Weighted Anderson clusters for a spin-½ Heisenberg strip with four sites and one heptagon per cell

Each cell n ∈ ℤ has spins aₙ, bₙ, cₙ and dₙ of length ½ (ħ = 1), and

H = Σₙ [0.75 (aₙ·bₙ + bₙ·aₙ₊₁) + aₙ·dₙ + cₙ·aₙ₊₁ + dₙ·cₙ₊₁].

Bound the ground-state energy per cell, e, by sharing each coupling among its copies in a finite cluster, equally and then optimally.

Gaps come from the printed, rounded bounds.

If the translates of K add up to H, then e is at least K's lowest level. All bounds are verified and rounded outwards. On the consecutive sites d₁, a₂, b₂, c₂, d₂, a₃ (written d₁…a₃), equal shares give

K = (3/4) (a₂·b₂ + b₂·a₃) + a₂·d₂ + c₂·a₃ + d₁·c₂.

The sectors of K begin at −2.278 for total spin 0 (5 multiplets), −1.848 for 1 (9), −0.532 for 2 (5) and 1.125 for 3 (1). The lowest is a root of 128λ⁴ + 336λ³ + 4λ² − 228λ − 15. So e ≥ −2.278.

On a₁…c₂, equal shares give

K = (3/8) (a₁·b₁ + a₂·b₂) + (3/4) b₁·a₂ + a₁·d₁ + c₁·a₂ + d₁·c₂.

The sectors of K begin at −2.099 for total spin ½ (14 multiplets), −1.902 for 3/2 (14), −0.432 for 5/2 (6) and 1.125 for 7/2 (1). So e ≥ −2.099.

The lowest multiplet has ⟨a₁·b₁⟩ = −0.51 and ⟨a₂·b₂⟩ = −0.19. To first order, moving part of a positive coupling to a copy with a higher mean raises the level. Optimizing and rounding gives

K = 0.75 a₂·b₂ + 0.75 b₁·a₂ + a₁·d₁ + c₁·a₂ + d₁·c₂.

The sectors of K begin at −(23 + √97)/16 ≈ −2.0531 for total spin ½, −(23 + √97)/16 ≈ −2.0531 for 3/2, −0.553 for 5/2 and 1.125 for 7/2. So e ≥ −2.054. This cluster's −2.051 in the table below uses the shares before rounding.

Matrix-product states of bond dimension χ give e ≤ −1.175 (χ = 2), −1.484 (χ = 4), −1.606 (χ = 8), −1.635 (χ = 16), −1.647 (χ = 32) and −1.650 (χ = 48). For 13 of the 29 clusters tried, picked by their results, the table has the lower bound with equal shares, that level's total spin, and the bound with optimized shares. A gap is the distance to −1.650 as a fraction of |e| ≈ 1.650.

cluster | spins | states | equal shares | total spin | gap | optimized | gap | time
d₁…a₃ | 6 | 64 | −2.278 | 0 | 38% | −2.278 | 38% | 0.01 s
a₁…c₂ | 7 | 128 | −2.099 | ½ | 27% | −2.051 | 24% | 0.03 s
a₁…d₂ | 8 | 256 | −2.035 | 1 | 23% | −1.959 | 19% | 0.04 s
a₁…a₃ | 9 | 512 | −1.954 | ½ | 18% | −1.802 | 9.2% | 0.05 s
b₁…b₃ | 9 | 512 | −2.070 | 3/2 | 25% | −1.957 | 19% | 0.06 s
c₁…c₃ | 9 | 512 | −2.051 | ½ | 24% | −1.978 | 20% | 0.07 s
d₁…d₃ | 9 | 512 | −1.910 | ½ | 16% | −1.873 | 14% | 0.06 s
d₁…a₄ | 10 | 1024 | −1.940 | 0 | 18% | −1.795 | 8.8% | 0.1 s
a₁…c₃ | 11 | 2048 | −1.901 | ½ | 15% | −1.787 | 8.3% | 0.2 s
a₁…d₃ | 12 | 4096 | −1.897 | 1 | 15% | −1.754 | 6.3% | 0.3 s
a₁…a₄ | 13 | 8192 | −1.876 | ½ | 14% | −1.730 | 4.8% | 0.6 s
d₁…d₄ | 13 | 8192 | −1.799 | 3/2 | 9.0% | −1.744 | 5.7% | 0.6 s
d₁…a₅ | 14 | 16384 | −1.841 | 0 | 12% | −1.726 | 4.6% | 1 s

So −1.726 ≤ e ≤ −1.650. The lower bound comes from the row d₁…a₅, by a separate certificate that is not printed. Optimized, d₁…a₄ already beats the −1.799 of 13 spins with equal shares. The cluster c₁…c₃, which cuts b₁·a₂, a₁·d₁, d₀·c₁ on the left and b₃·a₄, a₃·d₃, c₃·a₄ on the right, leaves an optimized gap of 0.328, which is 2.2 times the 0.152 of a₁…a₃, which cuts b₀·a₁, c₀·a₁, d₀·c₁ on the left and a₃·b₃, a₃·d₃, d₂·c₃ on the right. On a₁…c₃ optimizing gains 0.114. With the rest kept equal, reweighting aₙ·bₙ and bₙ·aₙ₊₁ alone recovers 41% of the unrounded gain; aₙ·dₙ, cₙ·aₙ₊₁ and dₙ·cₙ₊₁ alone, 70% (separate gains need not add up).

On d₁…a₅, the rounded shares below, listed from left to right, prove e ≥ −1.728. This cluster's −1.726 in the table above uses the shares before rounding. At the optimum, some state of the lowest level gives all copies of a term one mean. The means are uncertified.

term | copies' means at equal shares | new shares | common mean at the optimum | trial state
aₙ·bₙ | −0.61, −0.55, −0.17 | 0.11, 0.4, 0.24 | −0.310 | −0.433
bₙ·aₙ₊₁ | −0.19, −0.09, −0.62 | 0.3, 0.36, 0.09 | −0.340 | −0.211
aₙ·dₙ | −0.31, −0.26, −0.63 | 0.23, 0.55, 0.22 | −0.351 | −0.298
cₙ·aₙ₊₁ | −0.26, −0.24, −0.31 | 0.33, 0.44, 0.23 | −0.339 | −0.308
dₙ·cₙ₊₁ | −0.67, −0.60, −0.59 | 0.08, 0.44, 0.48 | −0.548 | −0.562

Periodic rings have the uncertified energies per cell −1.5000 for 2 cells (above [−1.726, −1.650]), −1.5784 for 3 (above) and −1.6697 for 4 (inside).

With coupling J on aₙ·dₙ, cₙ·aₙ₊₁ and dₙ·cₙ₊₁, the cluster a₁…c₂ has these rounded best shares. The upper bounds use χ ≤ 16.

J | equal-share bound | shares of aₙ·bₙ | e ≥ | e ≤
0.25 | −1.005 | 0.3125, 0.4375 | −1.004 | −0.870
0.5 | −1.336 | 0.25, 0.5 | −1.326 | −1.103
1.5 | −2.924 | 0, 0.75 | −2.836 | −2.222
2 | −3.771 | 0, 0.75 | −3.658 | −2.838